Particular solutions in a notched octagon

The vertices are A(6, 0), B(8, 5), C(6, 6), D(3, 7), E(1, 5), F(2, 4), G(0, 3) and H(0, 1), anticlockwise. Enclose the lowest eigenvalues of the continuum −∇² with hard walls.

Bounds are rounded outwards (lower ones down, upper ones up), and the relative error ε is rounded up.

In polar coordinates about a corner, with θ = 0 on the next side and continuous across the polygon, write [ν] = J_ν(0.754r) sin νθ. If ν is a multiple of 180°/angle, this vanishes on both adjacent sides. The sum u of the terms below solves −∇²u = 0.754²u exactly, and is fitted to be small on the walls. Every fit starts from an accurate finite-element estimate of the level.

corner | angle | terms | r, θ at (4.5, 3.5) | value there
A | 102.34° | 2.03[1.759] + 2.57[3.518] | 3.808, 45.0° | 1.178
B | 94.76° | 0.65[1.899] | 3.808, 49.8° | 0.319
C | 171.87° | −1.81[1.047] + 0.32[2.095] + 2.03[3.142] | 2.915, 77.5° | −1.213
D | 116.57° | 2.21[1.544] − 4.51[3.088] | 3.808, 68.2° | 1.681
E | 90° | −5.21[2] | 3.808, 21.8° | −1.732
F | 288.43° | 1.19[0.624] + 0.22[1.248] − 1.64[1.872] + 0.32[2.496] − 2.17[3.120] | 2.550, 142.1° | 1.069
G | 116.57° | −0.01[1.544] − 1.13[3.088] | 4.528, 96.3° | 0.358
H | 99.46° | −0.42[1.810] − 2.42[3.619] | 5.148, 38.5° | −0.655

side | u at its midpoint, corner by corner | proved bound on its size along the side
AB | −0.5129 + 1.9204 − 0.2969 − 0.5929 + 0.3694 − 0.8739 = 0.0132 | 0.020
BC | 0.798 + 0.225 − 1.052 + 0.085 + 0.105 − 0.130 = 0.031 | 0.032
CD | 0.764 + 0.036 − 1.732 + 0.587 − 0.278 + 0.639 = 0.016 | 0.029
DE | −0.6360 + 0.0517 + 0.3699 − 0.2766 − 0.2665 + 0.7639 = 0.0064 | 0.011
EF | −0.8545 + 0.0178 + 0.6746 − 0.0428 − 0.0585 + 0.2661 = 0.0027 | 0.0056
FG | −0.9425 − 0.0789 + 0.8071 − 0.5621 + 0.7477 + 0.0349 = 0.0062 | 0.012
GH | −0.5466 − 0.2040 + 0.6639 − 1.2841 + 1.7857 − 0.4015 = 0.0134 | 0.016
HA | −0.0109 − 0.2995 − 1.4109 + 1.4872 + 0.3613 − 0.1387 = −0.0115 | 0.017

On the disc of radius 2.5 about (4.5, 3.5), the angular mean of u is 1.005 J₀(0.754r), whose square integrates to 1.005²π×2.5²(J₀² + J₁²), with J₀ = 0.291 and J₁ = 0.581 at the rim. So ‖u‖ ≥ 2.89. Then ε = (wall maximum)√area/‖u‖ ≤ 0.032√37/2.89 ≤ 0.068, and Moler–Payne puts a level between 0.754²/(1 ± ε), in [0.532, 0.610]. It is λ₁, since finite elements prove λ₂ ≥ 1.29. Longer sums, with the wavenumber refitted, give:

terms | relative error ε | lower | upper | time
24 | 0.0066 | 0.5679 | 0.5755 | 0.3 s
32 | 0.0014 | 0.5708 | 0.5725 | 0.4 s
40 | 0.00024 | 0.57151 | 0.57180 | 0.5 s
48 | 5.3×10⁻⁵ | 0.571622 | 0.571684 | 0.5 s

With one corner left out and all 40 terms placed at the others, ε is 0.57 without F (ν = 0.624), 0.0096 without C (ν = 1.047), 0.0075 without D (ν = 1.544), 0.0047 without A (ν = 1.759), 0.0037 without G (ν = 1.544), 0.0014 without H (ν = 1.810), 0.00092 without B (ν = 1.899) and 0.00039 without E (ν = 2).

Higher levels are enclosed in the same way, and numbered by finite-element bounds on their neighbours.

level | the one before ≤ | the next ≥ | ε, 48 terms | enclosure
2 | 0.572 | 1.46 | 8.0×10⁻⁵ | 1.30351 to 1.30373
3 | 1.31 | 2.05 | 0.00013 | 1.48343 to 1.48382
4 | 1.49 | 2.62 | 0.00011 | 2.08332 to 2.08378